Closed-form bounds for a benzenoid C₃₀H₁₈ hydrocarbon of seven rings in the Hubbard model

The molecule is C₃₀H₁₈, with the SMILES c1ccc2c(c1)ccc1cc3ccc4ccc5ccc6ccccc6c5c4c3cc12. Its 30 carbons, numbered in that order, have one π orbital each, and the 36 bonds are 1–2–3–4–5–6, 7–8–…–30, 1–6, 4–30, 5–7, 9–30, 11–28, 14–27, 17–26 and 20–25. The Hamiltonian is H = −t Σ hᵢⱼ + U Σ nᵢ↑nᵢ↓, where hᵢⱼ = Σσ (c†ᵢσ cⱼσ + h.c.) hops along a bond. Here t = 1 and U = 1, so energies are in units of t.

We bracket E₀, the lowest energy of this finite lattice model with 30 π electrons, from the bond graph and its spectrum. Working figures are rounded, while bounds come from interval arithmetic.

Bounds are rounded outwards (lower ones down, upper ones up), and working figures to the nearest. Gaps and percentages come from the printed bounds.

The graph is bipartite, with the 15 atoms 1, 3, 5, 8, 10, 12, 14, 16, 18, 20, 22, 24, 26, 28 and 30 on one sublattice and 15 on the other, so by Lieb's theorem the ground state has spin 0. Its adjacency matrix A has no zero eigenvalues, and the eigenvalues are ±x, where y = x² solves y¹⁵ − 36y¹⁴ + 576y¹³ − … − 961 = 0. So x = 2.5777, 2.4182, 2.1914, 1.9379, 1.7167, 1.5326, 1.4704, 1.3699, 1.2548, 1.1297, 1.0414, 0.7860, 0.7153, 0.5875 and 0.4532. Dropping the repulsion gives E₀ ≥ −2Σx ≥ −42.366.

At half filling the repulsion equals 0.5Σ(nᵢ − 1)². Give each atom all of its repulsion and half of each hop. Its d neighbours act as one orbital with hopping √d/2, so that star's lowest energy is 0.25 − √(0.0625 + d). With 18 of degree 2 and 12 of degree 3, E₀ ≥ −18×1.1862 − 12×1.5000 = −39.3516.

Langer and Mattis's bound splits H − 7.5 by spin, into two copies of Tσ + 0.25Σsᵢ(nᵢσ − ½), where Tσ is one spin's hopping and sᵢ = 2nᵢ,−σ − 1 = ±1 is conserved. With s the diagonal matrix of those signs, each is at least −½tr√(A² + 0.0625 − 0.25(As + sA)). Changing sign on one sublattice reverses only the last term, so by concavity it can be dropped:
E₀ ≥ 7.5 − tr√(A² + 0.0625) ≈ 7.5 − 2(2.5898 + 2.4311 + 2.2056 + 1.9540 + 1.7348 + 1.5529 + 1.4915 + 1.3925 + 1.2795 + 1.1570 + 1.0710 + 0.8248 + 0.7577 + 0.6385 + 0.5176) = −35.6966, and the certified bound is E₀ ≥ −35.697.

From above, the free determinant has double occupancy 1/4 on each atom, so E₀ ≤ 7.5 − 2Σx ≤ −34.865.

The free determinant Φ can also be mixed with Σ(nᵢ↑ − ½)(nᵢ↓ − ½)Φ. Φ's bond orders pᵢⱼ = (sign A)ᵢⱼ run from 0.452 on 4–30 to 0.780 on 7–8. Before rounding, they have Σp⁴ = 5.0966 over all pairs and Σp³ = 7.8737 over bonds. By Wick's theorem the new state has norm² v = (30 + 2×5.0966)/16 = 2.5121, and lies (42.3654 + 2×7.8737)/(4v) = 5.7833 above Φ. This two-state mixture has about −34.8654 + 2.89165 − √(2.89165² + v), and gives E₀ ≤ −35.271.

With the two-state mixture, −35.697 ≤ E₀ ≤ −35.271, a gap of 1.2% of that state's binding energy from separate atoms. Redoing the closed-form constructions at other U gives:

U | E₀ ≥ | ≤ free determinant | ≤ two-state mixture | gap to the best of these
0.25 | −40.544 | −40.490 | −40.517 | 0.067%
0.5 | −38.828 | −38.615 | −38.722 | 0.27%
2 | −30.496 | −27.365 | −28.764 | 6.0%
3 | −26.412 | −19.865 | −22.538 | 17%
4 | −23.157 | −12.365 | −16.441 | 41%